A two-dimensional exciton in a cavity of radius 0.5: a lower bound from the local energy, built term by term

Particles 1 and 2 move in the xy plane with masses 1 and 2 and charges −1 and 1, around a fixed centre. The distances of 1 and 2 from the centre are a and b, and from each other u. Throughout, ∇² stands for Σ∇ᵢ²/mᵢ and ∇f·∇g for Σ∇ᵢf·∇ᵢg/mᵢ, summed over the moving particles. A hard wall confines them to a ≤ 0.5 and b ≤ 0.5. E is the ground-state energy. In units with ħ = 1, in which the Coulomb energy of unit charges at unit distance is 1,
  H = −∇²/2 + V, with V = −1/u.
A large variational calculation gives E ≈ 11.660 (computed). The task is to prove a lower bound without a basis set.

The configurations are |a − b| ≤ u ≤ a + b, with a ≤ 0.5 and b ≤ 0.5. The cosines of the triangle's angles at 1, 2 and the centre are c₁ = (a² + u² − b²)/(2au), c₂ = (b² + u² − a²)/(2bu) and c = (a² + b² − u²)/(2ab). The lowest state is unique and has no nodes, so it is a function of a, b and u. With Δ = ∇²,
  |∇a|² = 1, |∇b|² = 1/2, |∇u|² = 3/2, ∇a·∇b = 0, ∇a·∇u = c₁, ∇b·∇u = c₂/2, Δa = 1/a, Δb = 1/(2b), Δu = 3/(2u).

The local energy of φ = exp(−S) is
  W = Hφ/φ = V + ΔS/2 − |∇S|²/2.
For any state ψ of this form, integration by parts gives ⟨ψ|H − W|ψ⟩ = ∫|∇ψ − ψ∇φ/φ|²/2 ≥ 0, so E ≥ inf W (Barta's inequality). Here S must be finite inside the region. It may have cusps, but no kink across a surface, which would add a delta function to W. W is concave in the coefficients of S, so optimizing them is a convex problem with one constraint for each configuration, and only a few constraints are active. Adding a multiple of f to S changes W at the rate Δf/2 − ∇S·∇f. It can raise the best bound by at most its coefficient times the sum of these rates, weighted by the active constraints' Lagrange multipliers. Limits are for ε → 0⁺. Where W diverges, the constraint is that its leading coefficient is not negative, and the rates are those of that coefficient. The rates use the printed coefficients. Multipliers and optimized values are only computed. The multipliers add up to 1, apart from those where W diverges, and negligible ones are left out. “Proved” means that W ≥ the bound, with its denominators cleared, was verified rigorously for all configurations by Bernstein subdivision. Proved bounds are rounded down, and the gaps and their percentages come from the bounds and E as printed.

Start with S = αu + β ln(0.25 − a²) + γ ln(0.25 − b²), for which
  W = (3α − 4)/(4u) − 3α²/4 − 2β/(0.25 − a²) + 2αβac₁/(0.25 − a²) − 2(β² + β)a²/(0.25 − a²)² − γ/(0.25 − b²) + αγbc₂/(0.25 − b²) − (γ² + γ)b²/(0.25 − b²)².
With γ = −1, β = −1 and α = 1.34, E ≥ 9.1 is proved, which leaves a gap of 2.6 to the computed E.
At the optimum, the active constraints are:
  (1) a = 0.19, b = 0.19, u = 0.38 (in line on opposite sides of the centre): multiplier 1
  (2) a = 0.2 − ε, b = 0.5 − ε, u = 0.3 (particle 2 at the wall, in line on the same side of the centre): ε²W → −γ²/4 − γ/4, multiplier 11
  (3) a = 0.5 − ε, b = 0.2 − ε, u = 0.3 (particle 1 at the wall, in line on the same side of the centre): ε²W → −β²/2 − β/2, multiplier 11
  (4) a = ε, b = ε, u = ε (both at the centre, 60° apart as seen from the centre): εW → 3α/4 − 1, multiplier 3.6
Constraint (1) lies on a = b, u = 2b, where
  W = (3α − 4)/(8b) − 4(2β + γ)/(1 − 4b²) − 16(2β + γ)b²/(1 − 4b²)² − (α − 8βb/(1 − 4b²))²/2 − (α − 8γb/(1 − 4b²))²/4.

Each new term comes from a scan of simple ones, with constants sized from the variational wave function. Every candidate in turn is added, with all the coefficients roughly optimized, and one is picked by how much of the gap it closes, with a penalty for a long Δf. The other candidates shown are sampled afterwards, favouring those that gain, but leaving out any that beat it or nearly tie. Pairs of the candidates shown are tried too, though some may be skipped. A pair is kept only if it looks clearly better than those tried that include the term picked and have no tiny coefficient. The search also tries dropping a term that it added earlier, or changing any constant in it. These tries are reported only when they are adopted.

Round 1. About 200 candidates are tried for a term δf, including these:
  f = (u − a)/(0.2 + b), Δf = −1/(a(0.2 + b)) + 3/(2u(0.2 + b)) − (u − a)/(2b(0.2 + b)²) − c₂/(0.2 + b)² + (u − a)/(0.2 + b)³. It makes εW → −5δ/4 at a = ε, b = 0.2 + ε, u = 0.2, so δ ≤ 0.
  f = a³, Δf = 9a.
  f = ln(0.5 + a + b − u), Δf = 1/(a(0.5 + a + b − u)) + 1/(2b(0.5 + a + b − u)) − 3/(2u(0.5 + a + b − u)) − (3 − 2c₁ − c₂)/(0.5 + a + b − u)². It makes εW → δ/2 at a = 0.2 + ε, b = ε, u = 0.2, so δ ≥ 0.
  f = ln(0.05 + b² + u²), Δf = 160(1 + 5a² + 10b²)/(1 + 20b² + 20u²)².
  f = ln(0.1 + b² + u²), Δf = 40(2 + 5a² + 10b²)/(1 + 10b² + 10u²)².
With all the coefficients optimized again:
  f | rates at (1), (2), (3), (4) | weighted sum | best δ | bound
  (u − a)/(0.2 + b) | −7.1, 0, 0, 1.3 | −2.4 | no gain (meaning under about 1% of what is left to gain)
  a³ | 0.52, 0, 0, 0 | 0.52 | 0.98 | 9.60
  ln(0.5 + a + b − u) | 3.9, 0, 0, 0 | 3.9 | no gain
  ln(0.05 + b² + u²) | −12, 0, 0, 0 | −12 | −0.012 | 9.28
  ln(0.1 + b² + u²) | −8.3, 0, 0, 0 | −8.3 | −0.020 | 9.25
Keep a³, so that S = αu + β ln(0.25 − a²) + γ ln(0.25 − b²) + δa³.
With δ = 1, γ = −1, β = −0.99 and α = 1.34, E ≥ 9.5 is proved, which leaves a gap of 2.2.
At the optimum, the active constraints are:
  (1) a = 0.236, b = 0.191, u = 0.427 (in line on opposite sides of the centre): multiplier 0.85
  (2) a = 0.385, b = 0.19, u = 0.575 (in line on opposite sides of the centre): multiplier 0.15
  (3) a = 0.2 − ε, b = 0.5 − ε, u = 0.3 (particle 2 at the wall, in line on the same side of the centre): ε²W → −γ²/4 − γ/4, multiplier 11
  (4) a = ε, b = ε, u = ε (both at the centre, 60° apart as seen from the centre): εW → 3α/4 − 1, multiplier 6.1
Constraint (1) lies on a = b + ℓ, u = 2b + ℓ for some ℓ, where
  W = 9δ(b + ℓ)/2 − 8β/((1 + 2b + 2ℓ)(1 − 2b − 2ℓ)) − 32β(b + ℓ)²/((1 + 2b + 2ℓ)²(1 − 2b − 2ℓ)²) − 4γ/(1 − 4b²) − 16γb²/(1 − 4b²)² + (3α − 4)/(4(2b + ℓ)) − (α + 3δ(b + ℓ)² − 8β(b + ℓ)/((1 + 2b + 2ℓ)(1 − 2b − 2ℓ)))²/2 − (α − 8γb/(1 − 4b²))²/4.

Round 2. About 200 candidates are tried for a term ηf, including these:
  f = (a − b)²/(0.3 + u), Δf = 2(a − b)/(a(0.3 + u)) − (a − b)/(b(0.3 + u)) + 3/(0.3 + u) − 3(a − b)²/(2u(0.3 + u)²) + 2(a − b)(c₂ − 2c₁)/(0.3 + u)² + 3(a − b)²/(0.3 + u)³. It makes εW → −η/5 at a = 0.2 + ε, b = ε, u = 0.2, so η ≤ 0.
  f = (u − a)³/(0.2 + b)², Δf = −3(u − a)²/(a(0.2 + b)²) + 9(u − a)²/(2u(0.2 + b)²) + 3(5 − 4c₁)(u − a)/(0.2 + b)² − (u − a)³/(b(0.2 + b)³) − 6c₂(u − a)²/(0.2 + b)³ + 3(u − a)³/(0.2 + b)⁴. It makes εW → −3η/8 at a = ε, b = 0.2 + ε, u = 0.2, so η ≤ 0.
  f = (a² − b²)²/(0.1 + u), Δf = 4(a² − b²)/(0.1 + u) + 8a²/(0.1 + u) + 4b²/(0.1 + u) − 3(a² − b²)²/(2u(0.1 + u)²) − 8ac₁(a² − b²)/(0.1 + u)² + 4bc₂(a² − b²)/(0.1 + u)² + 3(a² − b²)²/(0.1 + u)³.
  f = ln(0.05 + b² + u²).
  f = u²/(0.5 + a + b)², Δf = 6/(0.5 + a + b)² − 2u²/(a(0.5 + a + b)³) − u²/(b(0.5 + a + b)³) − 4u(2c₁ + c₂)/(0.5 + a + b)³ + 9u²/(0.5 + a + b)⁴. It makes εW → −20η/343 at a = 0.2 + ε, b = ε, u = 0.2, so η ≤ 0.
With all the coefficients optimized again:
  f | rates at (1), (2), (3), (4) | weighted sum | best η | bound
  (a − b)²/(0.3 + u) | 1.8, −1.4, 0, 0 | 1.3 | no gain
  (u − a)³/(0.2 + b)² | −0.83, −0.56, 0, 0 | −0.79 | no gain
  (a² − b²)²/(0.1 + u) | 0.51, −0.82, 0, 0 | 0.31 | 0.27 | 9.63
  ln(0.05 + b² + u²) | −15, −29, 0, 0 | −17 | −0.0092 | 9.74
  u²/(0.5 + a + b)² | −3.1, −5.5, 0, 0 | −3.5 | −0.15 | 9.88
Keep u²/(0.5 + a + b)², so that S = αu + β ln(0.25 − a²) + γ ln(0.25 − b²) + δa³ + ηu²/(0.5 + a + b)².
With η = −0.15, δ = 1, γ = −1, β = −0.99 and α = 1.4, E ≥ 9.78 is proved, which leaves a gap of 1.9.
At the optimum, the active constraints are:
  (1) a = 0.195, b = 0.176, u = 0.371 (in line on opposite sides of the centre): multiplier 0.57
  (2) a = 0.094, b = 0.016, u = 0.078 (in line on the same side of the centre): multiplier 0.37
  (3) a = 0.433, b = 0.226, u = 0.659 (in line on opposite sides of the centre): multiplier 0.06
  (4) a = 0.2 − ε, b = 0.5 − ε, u = 0.3 (particle 2 at the wall, in line on the same side of the centre): ε²W → −γ²/4 − γ/4, multiplier 13

Round 3. About 200 candidates are tried for a term ζf, including these:
  f = u², Δf = 6.
  f = a²u, Δf = 3a²/(2u) + 4u + 4ac₁.
  f = ln(2 + a + b + u), Δf = 1/(a(2 + a + b + u)) + 1/(2b(2 + a + b + u)) + 3/(2u(2 + a + b + u)) − (3 + 2c₁ + c₂)/(2 + a + b + u)².
  f = u³, Δf = 27u/2.
  f = (u − a)²/(1 + a + u)³, Δf = −2(u − a)/(a(1 + a + u)³) + 3(u − a)/(u(1 + a + u)³) + (5 − 4c₁)/(1 + a + u)³ − 3(u − a)²/(a(1 + a + u)⁴) − 9(u − a)²/(2u(1 + a + u)⁴) − 6(u − a)/(1 + a + u)⁴ + 6(5 + 4c₁)(u − a)²/(1 + a + u)⁵.
With all the coefficients optimized again:
  f | rates at (1), (2), (3), (4) | weighted sum | best ζ | bound
  u² | −0.50, 2.6, −20, 0 | −0.52 | no gain
  a²u | 0.56, 0.37, −9.8, 0 | −0.13 | −0.20 | 9.90
  ln(2 + a + b + u) | −1.6, 12, −9.7, 0 | 2.9 | 0.33 | 10.11
  u³ | 0.56, 0.48, −18, 0 | −0.58 | −0.057 | 9.90
  (u − a)²/(1 + a + u)³ | −0.00027, 0.26, 0.21, 0 | 0.11 | no gain
Keep ln(2 + a + b + u), so that S = αu + β ln(0.25 − a²) + γ ln(0.25 − b²) + δa³ + ηu²/(0.5 + a + b)² + ζ ln(2 + a + b + u).
With ζ = 0.3, η = −0.3, δ = 1, γ = −1, β = −0.99 and α = 1.26, E ≥ 10.06 is proved, which leaves a gap of 1.6.
At the optimum, the active constraints are:
  (1) a = 0.169, b = 0.072, u = 0.097 (in line on the same side of the centre): multiplier 0.5
  (2) a = 0.245, b = 0.188, u = 0.433 (in line on opposite sides of the centre): multiplier 0.4
  (3) a = 0.407, b = 0.211, u = 0.618 (in line on opposite sides of the centre): multiplier 0.1
  (4) a = 0.2 − ε, b = 0.5 − ε, u = 0.3 (particle 2 at the wall, in line on the same side of the centre): ε²W → −γ²/4 − γ/4, multiplier 14
  (5) a = 0.5 − ε, b = 0.5 − ε − 0.004ε², u = 0.004ε² (particles 1 and 2 together, both at the wall): ε²W → −β²/2 − γ²/4 + 375α/2 − β/2 − γ/4 + 125ζ/2 − 250, multiplier 0.0028

Round 4. About 200 candidates are tried for a term κf, including these:
  f = b², Δf = 2.
  f = b²/(2 + a + b + u), Δf = 2/(2 + a + b + u) − b²/(a(2 + a + b + u)²) − 3b²/(2u(2 + a + b + u)²) − b(5 + 4c₂)/(2(2 + a + b + u)²) + 2b²(3 + 2c₁ + c₂)/(2 + a + b + u)³.
  f = 1/(1 + b + u), Δf = −1/(2b(1 + b + u)²) − 3/(2u(1 + b + u)²) + 2(2 + c₂)/(1 + b + u)³.
  f = u²/(a + b), Δf = 6/(a + b) − u²/(a(a + b)²) − u²/(2b(a + b)²) − 2u(2c₁ + c₂)/(a + b)² + 3u²/(a + b)³.
With all the coefficients optimized again:
  f | rates at (1), (2), (3), (4), (5) | weighted sum | best κ | bound
  b² | 1.0, 0.42, 0.29, 0, 0 | 0.70 | 0.54 | 10.37
  b²/(2 + a + b + u) | 0.44, 0.14, 0.15, 0, −5.2 | 0.28 | 2.2 | 10.50
  1/(1 + b + u) | −5.4, 2.2, 4.2, 0, −83 | −1.6 | −0.036 | 10.15
  u²/(a + b) | 8.5, −5.5, −13, 0, 0 | 0.75 | 0.062 | 10.14
Keep b²/(2 + a + b + u), so that S = αu + β ln(0.25 − a²) + γ ln(0.25 − b²) + δa³ + ηu²/(0.5 + a + b)² + ζ ln(2 + a + b + u) + κb²/(2 + a + b + u).
With κ = 2, ζ = 0.4, η = −0.49, δ = 1, γ = −0.999, β = −0.997 and α = 1.256, E ≥ 10.44 is proved, which leaves a gap of 1.2.

So far, S = 1.256u − 0.997 ln(0.25 − a²) − 0.999 ln(0.25 − b²) + a³ − 0.49u²/(0.5 + a + b)² + 0.4 ln(2 + a + b + u) + 2b²/(2 + a + b + u)
gives E ≥ 10.44. The gap is 48% of the first one. Optimized, all the terms give 10.50, and leaving out one that was added earlier would give:
  without a³: 10.04
  without u²/(0.5 + a + b)²: 9.6
  without ln(2 + a + b + u): 10.09

The search went further. Those steps are left out, as each gained little or was not proved, but they did lead to a better bound. The best one proved is E ≥ 10.59, which leaves a gap of 1.1, and comes from
  S = 0.99u − 0.972 ln(0.25 − a²) − 0.99 ln(0.25 − b²) + 1.5a³ − 0.32u²/(0.5 + a + b)² + 0.5 ln(2 + a + b + u) + 2.6b²/(2 + a + b + u) + 0.025 ln(0.1 + u).